Hydrogen in a spherical cavity: local-energy bounds

In atomic units, H = −½∇² − 1/r acts in the 3D continuum region r < 6, with ψ = 0 at r = 6. Bound E, the second level with ℓ = 2, from both sides. Levels are counted within that sector.

Bounds, including intermediate ones, are rounded outwards (lower ones down, upper ones up). Gaps and shortfalls come from the printed numbers.

Removing the wall at r = 6 lowers every level, to the Coulomb level n = 2 + 2 = 4, so E ≥ −1²/(2·4²) = −0.03125. A share 0.22 of the kinetic energy holds −1/r above its level n = 3, −(1/18)/0.22. The other 0.78 sees the empty cavity, whose second level exceeds 1.148, so E ≥ 0.78·1.148 − (1/18)/0.22 ≥ 0.6429. The tangent 1/r ≤ (9/8)/r² + 2/9 turns the empty cavity's Bessel order 5/2 into 2. That function's second positive zero exceeds 8.417, so E ≥ 8.417²/72 − 2/9 ≥ 0.7617.

Put r = 6x and write the radial function as r² f(x). On 0 < x < 1,
  Hf = [−x f″ − 6f′ − 12f]/(72x).
The boundary condition is f(1) = 0. Any such f with one simple node and a bounded local energy e = Hf/f is the second eigenfunction of H − e, with eigenvalue 0, so E lies between the extremes of e. The node is put at x = 3/5. For e to stay finite, f needs f′(0) = −2f(0) (the cusp), f″(1) = −6f′(1) and f″(3/5) = −10f′(3/5).

The simplest choice is f = 2565 − 5130x − 9054x² + 31004x³ − 27335x⁴ + 7950x⁵ = (1 − x)(3 − 5x)(855 + 570x − 2923x² + 1590x³). Then e = (5231 − 3702x − 1590x²)/(5130 + 3420x − 17538x² + 9540x³), which is least at x = 1 and greatest at x = 0, so −61/552 ≤ E ≤ 1.02.

Degree 6 allows:
  f = (1 − x)(3 − 5x)(99 + 66x − 487x² + 494x³ − 160x⁴) = 297 − 594x − 1494x² + 5708x³ − 6867x⁴ + 3750x⁵ − 800x⁶,
  f′ = −594 − 2988x + 17124x² − 27468x³ + 18750x⁴ − 4800x⁵,
  f″ = −2988 + 34248x − 82404x² + 75000x³ − 24000x⁴,
  72x·Hf = 28044x − 119064x² + 178716x³ − 105096x⁴ + 7800x⁵ + 9600x⁶,
  e = (779 − 1230x + 386x² + 160x³)/(594 + 396x − 2922x² + 2964x³ − 960x⁴).
Expand both polynomials in x^j(1 − x)^(4 − j):
j | numerator | denominator | ratio
0 | 779 | 594 | 1.311
1 | 1886 | 2772 | 0.680
2 | 1370 | 1830 | 0.749
3 | 358 | 684 | 0.523
4 | 95 | 72 | 1.319
The denominators are positive, so f has no other zero and e is a weighted mean of the ratios. Rows 3 and 4, rounded outwards, prove 0.523 ≤ E ≤ 1.320. Subdivision sharpens that to 0.717 ≤ E ≤ 1.320, with e least near x = 0.68.

Degree 9 does better:
  f = (1 − x)(3 − 5x)(63 + 42x − 143x² − 131x³ + 250x⁴ + 19x⁵ − 142x⁶ + 50x⁷) = 189 − 378x − 450x² + 961x³ + 1083x⁴ − 2598x⁵ + 672x⁶ + 1381x⁷ − 1110x⁸ + 250x⁹,
  f′ = −378 − 900x + 2883x² + 4332x³ − 12990x⁴ + 4032x⁵ + 9667x⁶ − 8880x⁷ + 2250x⁸,
  f″ = −900 + 5766x + 12996x² − 51960x³ + 20160x⁴ + 58002x⁵ − 62160x⁶ + 18000x⁷,
  72x·Hf = 10836x − 17664x² − 50520x³ + 116904x⁴ − 13176x⁵ − 124068x⁶ + 98868x⁷ − 18180x⁸ − 3000x⁹,
  e = (301 + 312x − 1073x² − 134x³ + 1065x⁴ − 383x⁵ − 50x⁶)/(378 + 252x − 858x² − 786x³ + 1500x⁴ + 114x⁵ − 852x⁶ + 300x⁷).
Expand both polynomials in x^j(1 − x)^(7 − j):
j | numerator | denominator | ratio
0 | 301 | 378 | 0.7963
1 | 2419 | 2898 | 0.8347
2 | 7120 | 8592 | 0.8287
3 | 9716 | 11934 | 0.8141
4 | 6574 | 8046 | 0.8171
5 | 2279 | 3036 | 0.7507
6 | 457 | 600 | 0.7617
7 | 38 | 48 | 0.7917
Rows 5 and 1, rounded outwards, prove 0.7506 ≤ E ≤ 0.8348. Subdivision sharpens that to 0.7720 ≤ E ≤ 0.8235, with e least near x = 0.89.

The next level in the sector is Δ ≈ 0.914 higher. Polynomials that share a numerical solution's node, near x = 0.6051, are fitted to flatten e about its energy. Checked exactly, they give:
degree | lower | upper | gap/Δ | seconds
7 | 0.788 | 0.814 | 0.028 | 0.009
9 | 0.8014 | 0.8027 | 0.0014 | 0.02
11 | 0.801995 | 0.802033 | 4.2e-5 | 0.02
13 | 0.80201231 | 0.80201302 | 7.8e-7 | 0.04

At E ≈ 0.8020 the eigenfunction's series begins 1 − 2x − 2.41x² + 6.02x³ + 1.86x⁴ − 7.40x⁵, and f/189 begins 1 − 2x − 2.38x² + 5.08x³ + 5.73x⁴ − 13.7x⁵. The printed f of degree 9 has ⟨r⟩ ≈ 3.400, against 3.391 for the eigenfunction (both uncertified). Its bounds are 0.056 Δ apart, while its mean energy is only 1.2e-4 Δ below E (from unrounded values). With the node held at 3/5, the fit of degree 13 gives only 0.773 ≤ E ≤ 0.824, a gap of 0.056 Δ. The comparison bounds fall short of the best upper bound by 0.91 Δ (free atom), 0.17 Δ (shared kinetic energy) and 0.044 Δ (inverse-square tangent).

Local-energy bounds on the lowest level at four values of ℓ:
ℓ | lower | upper
0 | −0.49928 | −0.49927
1 | −0.05556 | −0.05555
2 | 0.18034 | 0.18035
3 | 0.42150 | 0.42151
So E lies above the lowest levels of ℓ = 0, 1, 2 and 3.